One biased qubit and two modes with transverse coupling

With Pauli matrices X, Y, Z and untruncated oscillators a and b, in units of a's quantum,
H = 0.1X + 0.25Z + a†a + 2b†b + 0.4X(a + a†) + X(b + b†).
Bound the ground energy E from below, by sums of squares and by constraints on the ground state's moments.

Bounds are rounded outwards (lower ones down, upper ones up). Gaps and percentages come from the printed numbers, unless stated otherwise.

H is real. A Ritz state with up to 8 quanta gives E ≤ −0.82759476, which is S ≈ 0.558 below the uncoupled level at −0.2693. Dropping the squares A†A with A = 0.4X + a and 2A†A with A = 0.5X + b leaves −0.66 + 0.1X + 0.25Z, so E ≥ −0.9293, a gap of 0.18 S.

Any other squares A†A may be dropped too, if what remains acts on the qubit alone. Letting A combine a, a†, b, b† and qubit operators of the same symmetry gives −0.8503, closing 78% of that gap. Further terms in A, the best pair first, with the runners-up in brackets:
Zb and Zb†: −0.8389, 89% closed (in their place, the pair with Za would reach about −0.8435 and that with Xb −0.8500).
iYb and iYb†: −0.8348, 93% closed (in their place, the pair with Za would reach about −0.8348 and that with Xa −0.8360).
Za and Za†: −0.8326, 95% closed (in their place, the pair with Xa would reach about −0.8347 and that with iYa −0.8348).
iYa and iYa†: −0.8305, 97% closed (in their place, the pair with Xb would reach about −0.8316 and that with Xa −0.8326).

Pruned and rounded, such a certificate is H = R + Σ Qᵢⱼvᵢ†vⱼ, with Q positive semidefinite and given by its lower triangle:
v = (X, iY, Z, a, a†, b, b†, Zb, Zb†),
Q = [0.649; −0.134, 0.131; −0.031, 0.05, 0.034; 0.37, −0.032, 0.02, 0.987; 0.03, −0.032, −0.02, 0, 0.013; 0.884, −0.081, 0.019, −0.011, 0.002, 1.803; 0.03, −0.03, −0.019, −0.002, 0.011, 0.006, 0.012; 0.02, 0.059, −0.016, 0.01, 0.009, 0.009, 0.008, 0.176; −0.031, 0.027, 0.016, −0.009, −0.01, −0.008, −0.009, −0.006, 0.009].
Expanding reproduces H's terms with oscillators, for example:
Xa: 0.37 + 0.03 = 0.4
Xb: 0.884 + 0.03 + 0.059 + 0.027 = 1
a†a: 0.987 + 0.013 = 1
b†b: 1.803 + 0.012 + 0.176 + 0.009 = 2
b: −0.016 + 0.016 = 0
iYa: 0.032 − 0.032 = 0
Za: 0.02 − 0.02 = 0
iYb: −0.02 − 0.031 + 0.081 − 0.03 = 0
Zb: 0.019 − 0.019 = 0
ab: −0.002 + 0.002 = 0
What remains is R = −0.848, so E ≥ −0.848. This short version closes 80% of the first gap.

Allowing every A that is linear in the oscillators is the same as minimizing ⟨H⟩ over moments of degree 2 with all ⟨A†A⟩ ≥ 0, and gives −0.8305. An eigenstate also has ⟨[H, O]⟩ = 0, which that optimum violates. Of the most violated cases, these four gain most, with shares from unrounded bounds:
[H, Xb] = −1 − 2Xb + 0.5iYb has the mean 0.012. Imposed alone, it closes 2.1% of what is left.
[H, Xa] = −0.4 − Xa + 0.5iYa has the mean 0.0083. Imposed alone, it closes 2.0% of what is left.
[H, Zb] = −iY − 0.2iYb − 2Zb − 0.8i(Yab + Ya†b) − 2i(Yb² + Yb†b) has the mean 0.012. Imposed alone, it closes 1.0% of what is left.
[H, iYb] = −Z + 0.5Xb − 2iYb − 0.2Zb − 0.8(Zab + Za†b) − 2(Zb² + Zb†b) has the mean 0.017. Imposed alone, it closes under 1% of what is left.
A ground state has ⟨O†[H, O]⟩ ≥ 0 as well, since O cannot lower its energy. The cases that limit the fourth moments are
O = a²: ⟨0.8Xa†²a + 2a†²a²⟩ ≤ 0.
O = ab: ⟨Xa†b†a + 0.4Xa†b†b + 3a†b†ab⟩ ≤ 0.
O = b²: ⟨2Xb†²b + 4b†²b²⟩ ≤ 0.

In the table O runs over the products whose commutator fits the degree, and ⟨Oᵢ†[H, Oⱼ]⟩ is a positive matrix.
constraints | moments | lower bound | gap/S | time
degree 2: squares | 32 | −0.8305 | 0.0052 | 9 ms
and [H, O] | 32 | −0.8297 | 0.0038 | 10 ms
and O†[H, O] | 32 | −0.8297 | 0.0038 | 30 ms
degree 4: squares alone | 145 | −0.8305 | 0.0052 | 70 ms
and O†[H, O] for O = a², ab, b² | 145 | −0.827632 | 6.7e-5 | 60 ms
and [H, O] | 145 | −0.827622 | 4.9e-5 | 70 ms
and O†[H, O] | 145 | −0.82759481* | 9.0e-8 | 0.2 s
*Proved, but the solver was too inaccurate to tell whether these constraints give more.
Squares of degree 4 alone gain nothing, as their quartic terms cannot cancel. The solver's residuals are bounded with the ground state's ‖aᵏψ‖ ≤ 0.4ᵏ and ‖bᵏψ‖ ≤ 0.5ᵏ, which follow from taking those powers for O. Maximizing ⟨H⟩ under the last row's constraints gives E ≤ −0.8275947 with no trial state.

With ⟨H⟩ held below the Ritz bound, the sixth row encloses these moments of the equal mixture of ground states:
moment | first row's optimum (uncertified) | proved
⟨X⟩ | −0.637 | [−0.6590, −0.6582]
⟨Z⟩ | −0.483 | [−0.4721, −0.4717]
⟨Xa⟩ | −0.347 | [−0.3420, −0.3418]
⟨Xb⟩ | −0.461 | [−0.4567, −0.4566]
⟨a²⟩ | 0.139 | [0.1367, 0.1368]
⟨a†a⟩ | 0.123 | [0.1205, 0.1207]
⟨b†b⟩ | 0.215 | [0.2112, 0.2113]